Classical Heisenberg spins on the body-centred tetragonal lattice, with J₁, J₂, J₄ and J₅

The infinite body-centred tetragonal lattice consists of the integer points (x, y, z) with all three coordinates even or all odd, with metric R² = x² + y² + 3z². Each site has a classical unit vector S in three dimensions, and H = Σ J Sᵢ·Sⱼ, counting each pair once, with couplings labelled by symmetry class.

class | R² | example | pairs per site
1 | 4 | (0,0,0) to (2,0,0) | 2
2 | 5 | (0,0,0) to (1,1,1) | 4
4 | 12 | (0,0,0) to (0,0,2) | 1
5 | 13 | (0,0,0) to (3,1,1) | 8

Bound the ground-state energy per site, E₀, for (J₁, J₂, J₄, J₅) = (8, 4, 4, 1), (−20, 11, 5, 7), (−20, −17, −15, 3) and (4, −2, −1, −1).

The Luttinger–Tisza method relaxes |S| = 1 on every site to ⟨|S|²⟩ = 1 on average. The energy is then a quadratic form in Fourier modes, so E₀ ≥ min λ(k), where λ is Λ = ½ Σ J e^(ik·r), summed over the separations r. Here k·r = ux + vy + wz.
Λ = J₁(cos 2u + cos 2v) + 4J₂ cos u cos v cos w + J₄ cos 2w + 4J₅(cos 3u cos v cos w + cos u cos 3v cos w)

Symmetric points of the zone give:
k₁ = (0°, 0°, 0°): 2J₁ + 4J₂ + J₄ + 8J₅
k₂ = (90°, 90°, 0°): J₄ − 2J₁
k₃ = (90°, 0°, 90°): −J₄
k₄ = (0°, 0°, 180°): 2J₁ − 4J₂ + J₄ − 8J₅
k₅ = (90°, 90°, 90°): −2J₁ − J₄

For (8, 4, 4, 1), in terms of each class's mean C = ⟨Sᵢ·Sⱼ⟩, the energy per site is E = 16C₁ + 16C₂ + 4C₄ + 8C₅ ≥ −44. A squared sum of the spins a, b, c, … of a cluster is never negative, and averaging it over the cluster's symmetry images constrains these means. Brackets give the classes of its pairs.
On the tetrahedron a (0,0,0), b (2,0,0), c (1,−1,1), d (1,1,1) [ab, cd in class 1; ac, ad, bc, bd in 2], ⟨|a + b + c + d|²⟩ = 4 + 4C₁ + 8C₂, so L₁ = 1 + C₁ + 2C₂ ≥ 0.
On the tetrahedron a (0,0,0), b (0,2,0), c (1,1,1), d (3,1,1) [ab, cd in 1; ac, bc in 2; ad, bd in 5], ⟨|a + b + c + d|²⟩ = 4 + 4C₁ + 4C₂ + 4C₅, so L₂ = 1 + C₁ + C₂ + C₅ ≥ 0. So E + 20 = 4L₁ + 8L₂ + 4(1 + C₁) + 4(1 + C₄) ≥ 0.
In floating point, λ = 44, −12, −4, −4, −20 at the symmetric points. The least found is −20, at k₅.
Coplanar spins at azimuth k·r on the site at r, with k = (90°, 90°, 90°), all at polar angle 90° (as whenever none is given), have C = (−1, 0, −1, 0) and E = −20. So E₀ = −20. Relative to the size of the upper bound, the gaps were 120% (bonds) and 0 (squares). The lower bound used only ⟨|S|²⟩ = 1, so it holds for every mode. The uniform mode has eigenvalue 44, so at magnetization M, E ≥ −20 + 64M², and a field h ≥ 128, which adds −hM, saturates the spins.

For (−20, 11, 5, 7), E = −40C₁ + 44C₂ + 5C₄ + 56C₅ ≥ −145.
On (0,0,0), (3,1,1), (0,0,2) [ac in 4; ab, bc in 5], ⟨|a + 2b + c|²⟩ = 6 + 2C₄ + 8C₅, so L₃ = 3 + C₄ + 4C₅ ≥ 0. So E + 135 = 5L₃ + 40(1 − C₁) + 44(1 + C₂) + 36(1 + C₅) ≥ 0.
Here λ = 65, 45, −5, −135, 35 at the symmetric points. The least found is −135, at k₄.
Collinear spins with k = (0°, 0°, 180°) have C = (1, −1, 1, −1) and E = −135. So E₀ = −135. The gaps were 7.4% (bonds) and 0 (squares).

For (−20, −17, −15, 3), E = −40C₁ − 68C₂ − 15C₄ + 24C₅ ≥ −147.
On (−2,0,0), (0,0,0), (1,1,1) [ab in 1; bc in 2; ac in 5], ⟨|2b − a − c|²⟩ = 6 − 4C₁ − 4C₂ + 2C₅, so L₄ = 3 − 2C₁ − 2C₂ + C₅ ≥ 0.
On the sites of L₄, ⟨|3b − a − 2c|²⟩ = 14 − 6C₁ − 12C₂ + 4C₅, so L₅ = 7 − 3C₁ − 6C₂ + 2C₅ ≥ 0. So E + 99 = 8L₄ + 8L₅ + 4(1 − C₂) + 15(1 − C₄) ≥ 0.
Here λ = −99, 25, 15, −11, 55 at the symmetric points. The least found is −99, at k₁.
Collinear spins with k = (0°, 0°, 0°) have C = (1, 1, 1, 1) and E = −99. So E₀ = −99. The gaps were 48% (bonds) and 0 (squares).

For (4, −2, −1, −1), E = 8C₁ − 8C₂ − C₄ − 8C₅ ≥ −25.
On the sites of L₂, ⟨|a + b − c − d|²⟩ = 4 + 4C₁ − 4C₂ − 4C₅, so L₆ = 1 + C₁ − C₂ − C₅ ≥ 0. So E + 9 = 8L₆ + (1 − C₄) ≥ 0.
Here λ = −9, −9, 1, 23, −7 at the symmetric points. The least found is −9, at k₁ and k₂.
Collinear spins with k = (0°, 0°, 0°) have C = (1, 1, 1, 1) and E = −9. So E₀ = −9. The gaps were 178% (bonds) and 0 (squares).